Ground-state bootstrap of an anharmonic well in a magnetic field

A spinless particle of unit mass and charge moves in ℝ³, with ħ = 1, in a uniform field B = 0.5 along z. H = ½(p − A)² + V, with A = ½B(−y, x, 0) and
  V = −2(x² + y² + z²) + 0.25(x² + y² + z²)².
Bound the ground energy E₀ on both sides.

Bounds, including those on V and trial energies, are rounded outwards (lower ones down, upper ones up). Widths, growth factors and percentages come from the printed numbers, and keep two significant digits.

Expanded,
  H = 0.5p_x² + 0.5p_y² + 0.5p_z² − 0.25xp_y + 0.25yp_x + 0.25x⁴ + 0.5x²y² + 0.5x²z² + 0.25y⁴ + 0.5y²z² + 0.25z⁴ − 1.96875x² − 1.96875y² − 2z².
Means are averaged over the symmetries z → −z; (x, y) → (−x, −y); y → −y with complex conjugation; (x, y) → (y, −x). H also conserves xp_y − yp_x. The equations of motion are
  i[H, x] = p_x + 0.25y
  i[H, y] = p_y − 0.25x
  i[H, z] = p_z
  i[H, p_x] = 0.25p_y − x³ − xy² − xz² + 3.9375x
  i[H, p_y] = −0.25p_x − x²y − y³ − yz² + 3.9375y
  i[H, p_z] = −x²z − y²z − z³ + 4z
and stationarity gives
  O = xp_x: (16⟨p_x²⟩ + 4⟨xp_y⟩ + 4⟨yp_x⟩ − 16⟨x⁴⟩ − 16⟨x²y²⟩ − 16⟨x²z²⟩ + 63⟨x²⟩)/16 = 0
  O = yp_y: (16⟨p_y²⟩ − 4⟨xp_y⟩ − 4⟨yp_x⟩ − 16⟨x²y²⟩ − 16⟨y⁴⟩ − 16⟨y²z²⟩ + 63⟨y²⟩)/16 = 0
  O = zp_z: ⟨p_z²⟩ − ⟨x²z²⟩ − ⟨y²z²⟩ − ⟨z⁴⟩ + 4⟨z²⟩ = 0
No operator lowers the ground energy, so ⟨O†[H, O]⟩ ≥ 0:
  O = x − iy: −⟨xp_y⟩ + ⟨yp_x⟩ + 0.25⟨x²⟩ + 0.25⟨y²⟩ + 1 ≥ 0
  O = p_x + ip_y: (−4⟨p_x²⟩ − 4⟨p_y²⟩ + 16⟨x³p_y⟩ − 16⟨x²yp_x⟩ + 16⟨xy²p_y⟩ + 16⟨xz²p_y⟩ − 16⟨y³p_x⟩ − 16⟨yz²p_x⟩ − 63⟨xp_y⟩ + 63⟨yp_x⟩ + 32⟨x²⟩ + 32⟨y²⟩ + 16⟨z²⟩ − 63)/16 ≥ 0
  O = p_x − ip_y: (4⟨p_x²⟩ + 4⟨p_y²⟩ − 16⟨x³p_y⟩ + 16⟨x²yp_x⟩ − 16⟨xy²p_y⟩ − 16⟨xz²p_y⟩ + 16⟨y³p_x⟩ + 16⟨yz²p_x⟩ + 63⟨xp_y⟩ − 63⟨yp_x⟩ + 32⟨x²⟩ + 32⟨y²⟩ + 16⟨z²⟩ − 63)/16 ≥ 0
  O = p_x − ix: (−32⟨p_x²⟩ + 8⟨xp_y⟩ − 8⟨yp_x⟩ − 32⟨x⁴⟩ − 32⟨x²y²⟩ − 32⟨x²z²⟩ + 174⟨x²⟩ + 16⟨y²⟩ + 16⟨z²⟩ − 47)/32 ≥ 0
  O = p_z − iz: −⟨p_z²⟩ − ⟨x²z²⟩ − ⟨y²z²⟩ − ⟨z⁴⟩ + 0.5⟨x²⟩ + 0.5⟨y²⟩ + 5.5⟨z²⟩ − 1.5 ≥ 0
Products of x and p are Weyl-ordered.

The lowest Landau level and V ≥ −4.001, which a sum of squares proves, give E₀ ≥ −3.751. With mixed moments, H equals −3.7 + Σ v†Gv, where the positive pivots of G's Gaussian elimination show that it is a sum of squares:
  v = (x² + y² + z², 1), G = [0.25, −1.026; −1.026, 4.2591], pivots ≈ 0.25, 0.048
    v†Gv = 0.25x⁴ + 0.5x²y² + 0.5x²z² + 0.25y⁴ + 0.5y²z² + 0.25z⁴ − 2.052x² − 2.052y² − 2.052z² + 4.2591
  v = (p_y, ip_x, iy, x), G = [0.5, −0.3052, −0.2006, −0.125; −0.3052, 0.5, 0.125, 0.2006; −0.2006, 0.125, 0.08325, 0.05115; −0.125, 0.2006, 0.05115, 0.08325], pivots ≈ 0.50, 0.31, 0.0027, 0.0027
    v†Gv = 0.5p_x² + 0.5p_y² − 0.25xp_y + 0.25yp_x + 0.08325x² + 0.08325y² − 0.4012
  v = (ip_z, z), G = [0.5, 0.1579; 0.1579, 0.052], pivots ≈ 0.50, 0.0021
    v†Gv = 0.5p_z² + 0.052z² − 0.1579
So E₀ ≥ −3.7.

By themselves, squares O†O with O above weight 2 add nothing, since their leading terms can't cancel. They count in the rows that impose both ⟨O†O⟩ ≥ 0 and ⟨O†[H, O]⟩ ≥ 0. The weights are 1 for x, y and z and 2 for each momentum. The table has the least and greatest ⟨H⟩ that the constraints allow, for all O up to a weight, from exactly checked semidefinite duals. The width between them is relative to E₀ − min V ≈ 1.42.

constraints | free moments | lower | upper | width | seconds
squares only | 9 | −3.65 | none | — | 0.04
both, weight 2 | 9 | −3.65 | −1.82 | 1.3 | 0.08
both, weight 3 | 22 | −2.648 | −1.82 | 0.58 | 0.2
both, weight 4 | 44 | −2.5809 | −2.39 | 0.13 | 1
both, weight 5 | 83 | −2.578066 | −2.57727 | 5.6×10⁻⁴ | 6
both, weight 6 | 142 | −2.57799381 | −2.57799346 | 2.5×10⁻⁷ | 68

A trial state with 24 oscillator states a mode gives E₀ ≤ −2.57799369. With constraints left out at weight 5, each bound's distance from the opposite end of the best interval, [−2.57799381, −2.57799369], grows by the factor in brackets:

restriction | lower | upper
momenta appear in no product | −2.79 (×2900) | −1.82 (×1000)
no product of two momenta | −2.5831 (×71) | −2.504 (×100)
no O above weight 2 mixes variables | −2.93 (×4900) | −1.84 (×1000)
⟨O†[H, O]⟩ ≥ 0 only to weight 4, stationarity kept | −2.5809 (×40) | −2.39 (×260)
⟨O†O⟩ only to weight 4 | −2.57853 (×7.4) | −2.541 (×51)

With ⟨H⟩ at most the trial state's energy, the constraints bound other means, beside uncertified values.

mean of | certified at weight 5 | an optimum with squares only
L = xp_y − yp_x | [−0.00001, 0.00011] | 0 within 10⁻⁴
x² + y² | [2.30178, 2.30219] | 2.50
(x² + y²)² | [7.7963, 7.7981] | 7.85

The trial states (x + iy)ᵐ exp(−(x² + y²)/4v − z²/3.48) have energies
  m = 0: 0.25/v − 3579691/3480000 − 3.0675v + 2v² ≤ −1.896 at v = 0.85
  m = 1: 0.5/v − 4449691/3480000 − 6.135v + 6v² ≤ −1.969 at v = 0.62
  m = 2: 0.75/v − 5319691/3480000 − 9.2025v + 12v² ≤ −1.630 at v = 0.51
At B = 0, weight 5 and a trial state put the ground energy in [−2.651812, −2.651731], so the diamagnetic shift is in [0.0737371, 0.0738184]. Keeping the zero-field state adds B²⟨x² + y²⟩/8 ≈ 0.07554, which is 2.3% above the shift's upper bound. In other fields, at weight 5:

B | E₀ | ⟨xp_y − yp_x⟩
0.25 | [−2.63300, −2.63277] | [−0.0001, 0.0001]
0.75 | [−2.4909, −2.4867] | [−0.01, 0.13]
1 | [−2.433, −2.401] | [0.45, 1.24]